Rydberg blockade on a gyroelongated square bipyramid, at detuning Δ = 0.5

Among 10 atoms, the blockaded pairs are the path 1–2–…–8, 1–4, 1–5, 1–6, 1–9, 2–6, 2–7, 2–9, 3–7, 3–8, 3–9, 4–8, 4–9, 5–8, 5–10, 6–10, 7–10, 8–10. No such pair may be doubly excited. In units of half the Rabi frequency, H = −Σ σˣᵢ − Δk on the allowed configurations, where k counts excited atoms and Δ = 0.5. Bound the lowest energy E₀.

Bounds, including those on Hψ/ψ, ⟨k⟩ and the cliques' levels, are rounded outwards (lower ones down, upper ones up). Widths come from the printed bounds.

Keeping the blockade only inside the cliques {1,5,6}, {2}, {3,4,9}, {7,8,10} enlarges the space, which can only lower the energy. Each clique is then a superatom whose drive grows as √size, with lowest level −(0.5 + √(0.25 + 4×3))/2 = −2 and −(0.5 + √(0.25 + 4×1))/2 > −1.281, so E₀ ≥ −3×2 − 1.281 = −7.281.

Off-diagonal elements are ≤ 0, so E₀ ≥ min Hψ/ψ for any ψ > 0 (Barta). The N(k) configurations with k excitations leave at most F(k) atoms free to be excited. Take ψ = 0.63ᵏ. Then Hψ/ψ (last column) is lowest for an excited set that leaves the most free:
k | N | such a set | its free atoms | F | −k/0.63 − 0.5k − 0.63F ≥
0 | 1 | {} | {1…10} | 10 | −6.3
1 | 10 | {9} | {5,6,7,8,10} | 5 | −5.24
2 | 21 | {1,3} | {10} | 1 | −4.81
3 | 4 | {1,3,10} | {} | 0 | −6.27
So this ψ gives E₀ ≥ −6.30. From above, ψ = 0.55ᵏ weights the rows by N×0.3025ᵏ ≈ 1, 3.03, 1.92, 0.111. The unrounded weights give ⟨k⟩ ≥ 1.188, so E₀ ≤ −(0.5 + 2/0.55)⟨k⟩ ≤ −4.91.

Now let ψ be any function of k. Barta gives E₀ ≥ −5.28 if every ratio r(k) = ψ(k+1)/ψ(k) has F(k)r(k) ≤ 5.28 − 0.5k − k/r(k−1). Rounding each down:
  r(0) = 5.28/10 → 0.528
  r(1) = (5.28 − 0.5 − 1/0.528)/5 → 0.577
  r(2) = (5.28 − 1 − 2/0.577)/1 → 0.813
and finally 5.28 − 1.5 − 3/0.813 ≈ 0.090 ≥ 0. This is a tridiagonal eigenproblem with squared off-diagonals (k+1)F(k) = 10, 10, 3. Rayleigh's upper bound replaces F(k) by its mean (k+1)N(k+1)/N(k), giving 10, 2²×21/10 ≈ 8.40, 3²×4/21 ≈ 1.71.

Or each excited atom brings its own factor:
atoms | neighbours | factor | true occupation ≈
9, 10 | 9: {1,2,3,4} | 0.81 | 0.19
1…8 | 1: {2,4,5,6,9} | 0.57 | 0.11
Of the 36 configurations, none is worse than the first of these three:
  {5,7,9} excited, none free: −1.5 − 2/0.57 − 1/0.81 ≥ −6.244
  none excited, all free: −8×0.57 − 2×0.81 ≥ −6.180
  {1,3} excited, {10} free: −1 − 2/0.57 − 0.81 ≥ −5.319
So E₀ ≥ −6.244, against −6.30 with one factor.

Barta's and Rayleigh's bounds, each optimized separately, with parameters counted after symmetry and widths relative to the 3.48073 that driving provably gains below −1.5:
  ψ(k), from the two tridiagonal eigenvalues (3 parameters): [−5.2725, −4.9512], 9.2%
  a factor per excited atom (2 parameters): [−6.2160, −4.9317], 37%
  × a function of k (4 parameters): [−5.2546, −4.9641], 8.3%
  × a factor per free atom (6 parameters): [−5.0322, −4.9776], 1.6%
  × second-neighbour pair factors (7 parameters): [−4.98074, −4.98073], <0.001%
  eigenvector (all 36 configurations): [−4.98074, −4.98073]

Elsewhere ψ(k) gives [−2.01, −1.95] at Δ = −4, [−4.65, −4.38] at Δ = 0, [−7.84, −7.35] at Δ = 2 and [−60.16, −60.08] at Δ = 20. For large Δ the ends approach −3Δ − 3/Δ and −3Δ − 1.71/Δ.